Josephson array at offset charge 1/2 on the square lattice: moment bootstrap

On the infinite square lattice, each site has a phase θ and an integer charge n = −i∂/∂θ. A site has 4 neighbours. With ν = n − 1/2 and θ_ij = θ_i − θ_j,
H = ½ Σ ν_i² − 0.05 Σ_⟨ij⟩ cos θ_ij.
Bound the ground-state energy per site, e.

Bounds and proved ranges are rounded outwards (lower ends down, upper ends up). Gaps come from the rounded bounds.

A first lower bound is an uncertainty relation. Let C + iS = 0.05 Σ_j exp i(θ − θ_j) around a site, so that C² + S² ≤ 0.04. For A = ν − i(0.9)S, A†A ≥ 0 reads ν² ≥ 0.9C − 0.81S². A site's energy is at least ½ν² − ½C ≥ 0.405C² − 0.05C − 0.0162, so e ≥ −0.018. Using instead ν² ≥ 1/4 and C ≤ 0.2 gives 0.025.

Trial states give the upper bounds 0.0974 from a mean-field product with ⟨n⟩ = 0.50 and |⟨exp iθ⟩| = 0.55; 0.0961 from a product of clusters of 4 sites.

The bootstrap works with the moments of a large periodic lattice's ground state, which stays a ground state when averaged over the space group, complex conjugation, the global phase and (θ, ν) → (−θ, −ν). Let 1 be a neighbour of site 0, with a prime for another such neighbour, and average over the choices. Products are Weyl-ordered. Then
e = ½⟨ν²⟩ − 0.1⟨cos(θ₀ − θ₁)⟩.
Minimizing this under constraints that the ground state obeys gives a lower bound. For any operators O, the matrix ⟨O†O′⟩ is positive (positivity), and ⟨[H, O]⟩ = 0 (stationarity). As no O can lower the energy, the matrix G(O, O′) = ½⟨O†[H, O′] + O′†[H, O]⟩ is positive too (stability). For example,
⟨[H, ν₀ exp i(θ₀ − θ₁)]⟩ = −0.025 − 0.075⟨cos(θ₁ − θ₁′)⟩ − ⟨ν₀ν₁ cos(θ₀ − θ₁)⟩ + ⟨ν₀² cos(θ₀ − θ₁)⟩ + 0.025⟨cos(2θ₀ − 2θ₁)⟩ + 0.075⟨cos(2θ₀ − θ₁ − θ₁′)⟩ = 0
G(ν, ν) = 0.1⟨cos(θ₀ − θ₁)⟩
G(exp(iθ), exp(iθ)) = 1/2
G(ν exp(iθ), ν exp(iθ)) = 1/8 + (3/2)⟨ν²⟩ + 0.1⟨cos(θ₀ − θ₁)⟩
G(exp(iθ), ν exp(iθ)) = 1/4 + ⟨ν²⟩

The first rung is positivity for the operators 1, ν₀, and ν_j and exp ±iθ_0j for the 4 neighbours j of site 0. Later rungs add stationarity and stability, which grow with the moments in use, and these groups of operators (not counting any that the first rung has):
phases (25 operators): exp iθ within three steps
far (32 operators): ν and exp iθ_ij on bonds with an end within one step
two-step (28 operators): exp iθ_ik for two-step paths ijk that contain site 0
doubles (44 operators): exp 2iθ_ij on bonds at site 0, and exp ±i(θ_ji + θ_jk) for paths ijk that contain site 0
kicks (26 operators): exp iθ_i times 1, ν_i, ν_j or exp iθ_ij on the same bonds
currents (16 operators): ν_i exp ±iθ_ij there
integers: ⟨O†N(N − 1)O′⟩ is positive for phase factors O, as N = n₀ or n₀ + n_j is a whole number
Each dual certificate is checked in interval arithmetic. Its residual is controlled by a priori bounds from ⟨ν²⟩ ≤ 0.46, which holds because e is at most the energy of n = 0.

Each row keeps the earlier constraints. Where there was a choice, the first column shows the gap that each candidate would leave, and the best was taken. Gaps to 0.0961 are relative to the best trial state's gain over the state n = 0, which is 1/8 − 0.0961 = 0.0289.
gap if added | added | moments | largest matrix | e ≥ | gap | seconds (other candidates excluded)
– | first rung | 10 | 14 | −0.0119 | 374% | 0.02
phases 374%, far 370%, two-step 355%, doubles 355%, kicks 344%, currents 344%, integers 115%, stationarity 374%, stability 374% | integers | 42 | 14 | 0.0629 | 115% | 0.02
phases 115%, far 108%, two-step 99%, doubles 90%, kicks 46%, currents 51%, stationarity 115%, stability 115% | kicks | 53 | 26 | 0.0829 | 46% | 0.03
phases 31%, far 46%, two-step 45%, doubles 46%, currents 40%, stationarity 44%, stability 45% | phases | 79 | 46 | 0.0871 | 31% | 0.04
far 31%, two-step 31%, doubles 31%, currents 26%, stationarity 31%, stability 31% | currents | 81 | 46 | 0.0887 | 26% | 0.08
far 26%, two-step 25%, doubles 25%, stationarity 26%, stability 26% | two-step | 166 | 58 | 0.0890 | 25% | 0.1
far 25%, doubles 25%, stationarity 25%, stability 25% | doubles | 260 | 102 | 0.0890 | 25% | 0.3
far 25%, stationarity 25%, stability 25% | far | 341 | 134 | 0.0890 | 25% | 0.5
stationarity 25%, stability 25% | stationarity | 341 | 134 | 0.0890 | 25% | 0.6
– | stability | 513 | 134 | 0.0890 | 25% | 1
The last rung has 50 stationarity equations. Its gap is 342% without integers, 26% without kicks, 26% without phases, 26% without currents and still 25% without any one of two-step, doubles, stationarity, far or stability.

Some optimal moments of the first and last rungs follow. They are uncertified, and quantities at an optimum use their unrounded values. Extremizing a moment on the last rung, with the energy held below the best trial state's, proves a range for it. A dash marks a first-rung moment that isn't in e.
moment | first rung | last rung | proved range
⟨ν²⟩ | 0.021 | 0.255 | 0.251 to 0.275
⟨cos(θ₀ − θ₁)⟩ | 0.23 | 0.39 | 0.29 to 0.42
⟨ν₀ν₁⟩ | – | −0.05 | −0.15 to 0.07
⟨cos(2θ₀ − 2θ₁)⟩ | – | −0.007 | −0.039 to 0.057
At the last optimum, G(exp(iθ), ν exp(iθ))² ≤ G(exp(iθ), exp(iθ)) G(ν exp(iθ), ν exp(iθ)) reads 0.505² ≤ 0.500 × 0.546. In all, 0.0890 ≤ e ≤ 0.0961.

With integers, kicks, phases, currents and two-step added, at other Josephson couplings:
factor | e ≥ | trial state's e | ⟨ν²⟩
1/4 | 0.1164 | 0.1184 | 0.2499 to 0.2562
1/2 | 0.1076 | 0.1113 | 0.249 to 0.265
2 | 0.047 | 0.062 | 0.249 to 0.346
4 | −0.051 | −0.023 | 0.25 to 0.48